Two-sided bounds on the ionization energies of HGeF

HGeF lies in the yz plane, with z pointing from Ge to F and H on the +y side. It has Ge–H = 1.62 Å, Ge–F = 1.77 Å and ∠HGeF = 95°. Ĥ is the Coulomb Hamiltonian of 12 electrons (30 more are frozen) in 9 orbitals: 12a′² 13a′² 14a′² 5a″² 15a′² 16a′² of Hartree–Fock (RHF) in cc-pVDZ, and the 3 virtual combinations closest to the STO-3G space. Its rounded integrals define a finite-basis problem, not the continuum one. Energies are in eV, with totals counted from E(RHF) = −2175.359 Eh. The Fock levels are 12a′ −41.29 (87% on F), 13a′ −19.43 (49% on F), 14a′ −16.74 (90% on F), 5a″ −16.32 (95% on F), 15a′ −14.79 (39% on F), 16a′ −9.78 (69% on Ge), 6a″ 2.48 (95% on Ge), 17a′ 8.12 (80% on Ge) and 18a′ 10.81 (58% on Ge). Percentages are uncertified weights of orbitals on atoms and, below, of vectors in excitations i → a of the RHF determinant (only the largest are listed).

ψ is the lowest of 1316 ¹A′ states (in Cs). Bound the vertical ionization energies I₁ ≤ I₂ ≤ …, counted within each symmetry, to ²A′ and ²A″ states of HGeF⁺ in the same orbitals, with trial spaces of up to n + 1 holes and n particles (1h, 2h1p, …) and sharp floors under higher levels. Bounds are rounded outwards. Widths are taken from the printed bounds; other table entries, intermediate steps and diagnostics use unrounded values.

As exceptions, the intervals for I + ε and comparisons between bounds come from the printed numbers. In the tables, the Ritz value θ₁ is an upper bound, and so is rounded up.

A converged Temple bound fixes ψ's energy at −1.3138. Counted from there, Ritz values θ_j are upper bounds on I_j. Let W be the Gram matrix of their residuals, with W₁₁ = σ₁². Let β_m be level m + 1, rounded down after an untimed diagonalization and proved by a Cholesky factorization, so that I_(m+1) ≥ β_m. If θ_m < β_m, the eigenvalues of the m×m matrix θ_j δ_jk − W_jk/√((β_m − θ_j)(β_m − θ_k)) are lower bounds on I₁ to I_m (Lehmann; Temple for m = 1).

²A′ has 3080 states, beginning with 93% 16a′ hole, 82% 15a′ hole, 78% 14a′ hole and 63% 5a″ 16a′ → 6a″, and β₁ = 13.55, β₂ = 14.48 and β₃ = 16.81. The bare 16a′ hole has θ = 9.778 + 1.314, and 30% of its variance is from 2h1p terms; its largest part is 6.7% 15a′ 16a′ → 18a′. At 3h2p, θ₁ = 9.516, θ₂ = 13.674, W₁₁ = 4.152, W₂₂ = 6.024 and |W₁₂| = 0.9422. Temple gives I₁ ≥ 9.516 − 4.152/(13.55 − 9.516) ≈ 8.48. For m = 2 the diagonal is 9.516 − 4.152/4.964 = 8.68 and 13.674 − 6.024/0.806 = 6.20, and the coupling 0.9422/√(4.964×0.806) = 0.471, so I₁ ≥ 6.11 and I₂ ≥ 8.76.
space | size | ms | θ₁ | σ₁ | I₁ ≥ (m = 1) | I₁ ≥ (m = 2) | I₁ ≥ (m = 3) | I₂ without β₁ | I₃ without β₂
1h | 5 | 17 | 11.10 | 6.86 | −8.03 | – | – | ≤ 16.11 | ≤ 18.06
2h1p | 67 | 16 | 10.49 | 6.12 | −1.74 | – | −7.15 | [1.32, 14.56] | [4.80, 15.52]
3h2p | 422 | 23 | 9.52 | 2.04 | 8.48 | 6.11 | 8.93 | [11.35, 13.68] | [11.90, 14.63]
4h3p | 1322 | 200 | 9.46 | 0.923 | 9.24 | 9.28 | 9.34 | [13.24, 13.58] | [14.06, 14.51]
5h4p | 2411 | 1100 | 9.4452 | 0.183 | 9.4370 | 9.4385 | 9.4406 | [13.535, 13.555] | [14.457, 14.490]
6h5p | 2965 | 2500 | 9.4449 | 0.0226 | 9.4447 | 9.4447 | 9.4447 | [13.5537, 13.5542] | [14.4875, 14.4882]
At 4h3p, m = 3 is 1.8 times as tight as Temple. At 3h2p, m = 2 is 3.3 times looser than Temple.

²A″ has 2968 states, beginning with 83% 16a′² → 6a″, 84% 5a″ hole, 50% 15a′ 16a′ → 6a″ and 49% 14a′ 16a′ → 6a″, and β₁ = 14.23, β₂ = 16.73 and β₃ = 17.33. The bare 5a″ hole has θ = 16.316 + 1.314, and 64% of its variance is from 2h1p terms; its largest part is 15% 5a″ 15a′ → 17a′. At 4h3p, Temple gives I₁ ≥ 13.586 − 1.275²/(14.23 − 13.586) ≈ 11.06.
space | size | ms | θ₁ | σ₁ | I₁ ≥ (m = 1) | I₁ ≥ (m = 2) | I₁ ≥ (m = 3) | I₂ without β₁
1h | 1 | 6 | 17.63 | 10.3 | – | – | – | –
2h1p | 47 | 17 | 14.90 | 6.25 | – | −7.46 | – | [−1.09, 15.19]
3h2p | 382 | 21 | 14.10 | 4.68 | −147 | 5.58 | −62.42 | [11.58, 14.38]
4h3p | 1282 | 200 | 13.59 | 1.28 | 11.06 | 13.06 | 13.12 | [13.87, 14.26]
5h4p | 2335 | 1700 | 13.565 | 0.414 | 13.306 | 13.509 | 13.517 | [14.212, 14.236]
6h5p | 2873 | 2000 | 13.5620 | 0.0584 | 13.5568 | 13.5608 | 13.5610 | [14.2345, 14.2350]
At 3h2p, m = 2 is 19 times as tight as Temple.

The best bounds, including those from β, compare with Koopmans' theorem (ε is the Fock level, as rounded) as follows, for the distinct tabulated levels enclosed to within 2 eV:
state | largest part | I | width/I | Koopmans' −ε | I + ε
1 ²A′ | 93% 16a′ hole | [9.4447, 9.4449] | 0.0021% | 9.78 | [−0.3353, −0.3351]
2 ²A′ | 82% 15a′ hole | [13.5537, 13.5542] | 0.0037% | 14.79 | [−1.2363, −1.2358]
1 ²A″ | 83% 16a′² → 6a″ | [13.5610, 13.5620] | 0.0074% | – | –
2 ²A″ | 84% 5a″ hole | [14.2345, 14.2350] | 0.0035% | 16.32 | [−2.0855, −2.0850]
3 ²A′ | 78% 14a′ hole | [14.4875, 14.4882] | 0.0048% | 16.74 | [−2.2525, −2.2518]